Ground-state bootstrap of a soft mode with three components

On the whole of ℝ³, with ħ = 1, H = ½(p_x² + p_y² + p_z²) + V and
  V = 3(x² + y² + z²) + 0.1(x² + y² + z²)² − 2(x + y + z) + 2xyz.
Bound the ground energy E₀ on both sides.

Bounds, including derived ones, are rounded outwards (lower ones down, upper ones up). Widths and growth factors come from the printed numbers, and keep two significant digits.

Expanded, V = 0.1x⁴ + 0.2x²y² + 0.2x²z² + 0.1y⁴ + 0.2y²z² + 0.1z⁴ + 2xyz + 3x² + 3y² + 3z² − 2x − 2y − 2z. The ground state is invariant under (y, z) → (z, y) and (x, y) → (y, x). The partial derivatives of V are
  V_x = 0.4x³ + 0.4xy² + 0.4xz² + 2yz + 6x − 2
  V_y = 0.4x²y + 0.4y³ + 0.4yz² + 2xz + 6y − 2
  V_z = 0.4x²z + 0.4y²z + 0.4z³ + 2xy + 6z − 2
Stationarity, ⟨[H, O]⟩ = 0, gives
  O = xp_x: ⟨p_x²⟩ = 0.4⟨x⁴⟩ + 0.4⟨x²y²⟩ + 0.4⟨x²z²⟩ + 2⟨xyz⟩ + 6⟨x²⟩ − 2⟨x⟩
  O = p_x: 0.4⟨x³⟩ + 0.4⟨xy²⟩ + 0.4⟨xz²⟩ + 2⟨yz⟩ + 6⟨x⟩ − 2 = 0
So E₀ = ⟨ε⟩, with ε = 0.3x⁴ + 0.6x²y² + 0.6x²z² + 0.3y⁴ + 0.6y²z² + 0.3z⁴ + 5xyz + 6x² + 6y² + 6z² − 3x − 3y − 3z.

Every state has ⟨O†O⟩ ≥ 0, and the ground state also has ⟨O†[H, O]⟩ ≥ 0, as O cannot lower its energy. For O = ∂_x + W, with a polynomial W, these are ⟨P⟩ ≥ 0 and ⟨N⟩ ≥ 0, where
  P = xV_x + W² − W_x, N = ½V_xx − 2WV_x + 0.5|∇W|², and likewise in the other variables.

From below:
  O = ∂_x − 0.78 + 2.5x + 0.03y + 0.03z + 0.04x² + 0.03y² + 0.26yz + 0.03z²: P₁ = 0.4016x⁴ + 0.4024x²y² + 0.0208x²yz + 0.4024x²z² + 0.0009y⁴ + 0.0156y³z + 0.0694y²z² + 0.0156yz³ + 0.0009z⁴ + 0.2x³ + 0.0024x²y + 0.0024x²z + 0.15xy² + 3.3xyz + 0.15xz² + 0.0018y³ + 0.0174y²z + 0.0174yz² + 0.0018z³ + 12.1876x² + 0.15xy + 0.15xz − 0.0459y² − 0.4038yz − 0.0459z² − 5.98x − 0.0468y − 0.0468z − 1.8916
  O = ∂_y − 0.78 + 0.03x + 2.5y + 0.03z + 0.03x² + 0.26xz + 0.04y² + 0.03z²: P₂ = 0.0009x⁴ + 0.0156x³z + 0.4024x²y² + 0.0694x²z² + 0.0208xy²z + 0.0156xz³ + 0.4016y⁴ + 0.4024y²z² + 0.0009z⁴ + 0.0018x³ + 0.15x²y + 0.0174x²z + 0.0024xy² + 3.3xyz + 0.0174xz² + 0.2y³ + 0.0024y²z + 0.15yz² + 0.0018z³ − 0.0459x² + 0.15xy − 0.4038xz + 12.1876y² + 0.15yz − 0.0459z² − 0.0468x − 5.98y − 0.0468z − 1.8916
  O = ∂_z − 0.78 + 0.03x + 0.03y + 2.5z + 0.03x² + 0.26xy + 0.03y² + 0.04z²: P₃ = 0.0009x⁴ + 0.0156x³y + 0.0694x²y² + 0.4024x²z² + 0.0156xy³ + 0.0208xyz² + 0.0009y⁴ + 0.4024y²z² + 0.4016z⁴ + 0.0018x³ + 0.0174x²y + 0.15x²z + 0.0174xy² + 3.3xyz + 0.0024xz² + 0.0018y³ + 0.15y²z + 0.0024yz² + 0.2z³ − 0.0459x² − 0.4038xy + 0.15xz − 0.0459y² + 0.15yz + 12.1876z² − 0.0468x − 0.0468y − 5.98z − 1.8916
  ε − 0.5P₁ − 0.5P₂ − 0.5P₃ = 0.0983x⁴ − 0.0078x³y − 0.0078x³z + 0.1629x²y² − 0.0104x²yz + 0.1629x²z² − 0.0078xy³ − 0.0104xy²z − 0.0104xyz² − 0.0078xz³ + 0.0983y⁴ − 0.0078y³z + 0.1629y²z² − 0.0078yz³ + 0.0983z⁴ − 0.1018x³ − 0.0849x²y − 0.0849x²z − 0.0849xy² + 0.05xyz − 0.0849xz² − 0.1018y³ − 0.0849y²z − 0.0849yz² − 0.1018z³ − 0.0479x² + 0.0519xy + 0.0519xz − 0.0479y² + 0.0519yz − 0.0479z² + 0.0368x + 0.0368y + 0.0368z + 2.8374
This is 2.811 plus a sum of squares, whose exact Gram matrix has size 10.
Hence E₀ ≥ 2.811.

From above:
  O = ∂_x + 2.6x: N₄ = −2.08x⁴ − 2.08x²y² − 2.08x²z² − 10.4xyz − 30.6x² + 0.2y² + 0.2z² + 10.4x + 6.38
  O = ∂_y + 2.6y: N₅ = −2.08x²y² − 2.08y⁴ − 2.08y²z² − 10.4xyz + 0.2x² − 30.6y² + 0.2z² + 10.4y + 6.38
  O = ∂_z + 2.6z: N₆ = −2.08x²z² − 2.08y²z² − 2.08z⁴ − 10.4xyz + 0.2x² + 0.2y² − 30.6z² + 10.4z + 6.38
  −ε − 0.204N₄ − 0.204N₅ − 0.204N₆ − 0.16V_x − 0.16V_y − 0.16V_z = 0.12432x⁴ + 0.24864x²y² + 0.24864x²z² + 0.12432y⁴ + 0.24864y²z² + 0.12432z⁴ − 0.064x³ − 0.064x²y − 0.064x²z − 0.064xy² + 1.3648xyz − 0.064xz² − 0.064y³ − 0.064y²z − 0.064yz² − 0.064z³ + 0.1608x² − 0.32xy − 0.32xz + 0.1608y² − 0.32yz + 0.1608z² − 0.0816x − 0.0816y − 0.0816z − 2.94456
This is −3.046 plus a sum of squares, whose exact Gram matrix has size 10.
Hence E₀ ≤ 3.046.

Give weight 1 to x, y and z and weight 2 to each momentum. Both conditions, for all O up to a total weight, and stationarity, for products of two such O, form a semidefinite program in the moments. Its least and greatest ⟨H⟩ bound E₀, and its duals are checked exactly. The width between the bounds is relative to the zero-point energy, E₀ − min V ≈ 3.77.

constraints | free moments | lower | upper | width | seconds
⟨V⟩ with position moments only | 10 | −0.9288 | none | — | 0.02
weight 2, without ⟨O†[H, O]⟩ ≥ 0 | 9 | 2.819 | none | — | 0.03
weight 2 (13 operators) | 12 | 2.819 | 2.897 | 0.021 | 0.06
weight 3 (32 operators) | 31 | 2.843086 | 2.84341 | 8.6×10⁻⁵ | 0.3
weight 4 (71 operators) | 58 | 2.84315013 | 2.84315027 | 3.7×10⁻⁸ | 2

Trial states give E₀ ≤ 2.856 (Hartree product) and E₀ ≤ 2.84315015 (24 oscillator states a variable). The bootstrap's upper bound passes the first at weight 3.

With constraints left out at weight 3, each bound's distance from the opposite end of the best interval, [2.84315013, 2.84315015], grows by the factor in brackets:

restriction | lower | upper
momenta appear in no product | 2.84250 (×10) | 2.885 (×160)
no O above weight 2 mixes variables | 2.84256 (×9.2) | 2.861 (×69)
no O above weight 2 mixes three variables | 2.843085 (×1.0) | 2.84342 (×1.0)
⟨O†O⟩ only without momenta | 1.41 (×22000) | 2.865 (×84)
⟨O†[H, O]⟩ ≥ 0 only to weight 2, stationarity kept | 2.819 (×380) | 2.897 (×210)

The same constraints bound other means. The further columns are uncertified.

mean of | certified at weight 3 | a loose optimum at weight 2, without ⟨O†[H, O]⟩ ≥ 0 | Hartree product state
x | [0.28620, 0.28622] | 0.29 | 0.28
x² | [0.27924, 0.27931] | 0.28 | 0.28
xy | [0.07303, 0.07307] | 0.073 | 0.080
x⁴ | [0.21831, 0.21920] | 0.14 | 0.21
p_x² | [1.27476, 1.27497] | 1.26 | 1.28

O = y − z + 0.1xy − 0.1xz − 0.02y² + 0.02z² − 0.01x²y + 0.01x²z has zero mean, ⟨O[H, O]⟩ ≤ 1.033 and ⟨O²⟩ ≥ 0.4267, so E₁ − E₀ ≤ 2.421 (diagonalization gives 2.420). The variance of x is at least 0.197, so the dipole sum rule makes its polarizability at least 4 × 0.197² ≥ 0.155. The harmonic approximation min V + ½Σω, with min V ≈ −0.9287 and ω ≈ 2.347, 2.347, 2.741, gives 2.7888, which is provably too low.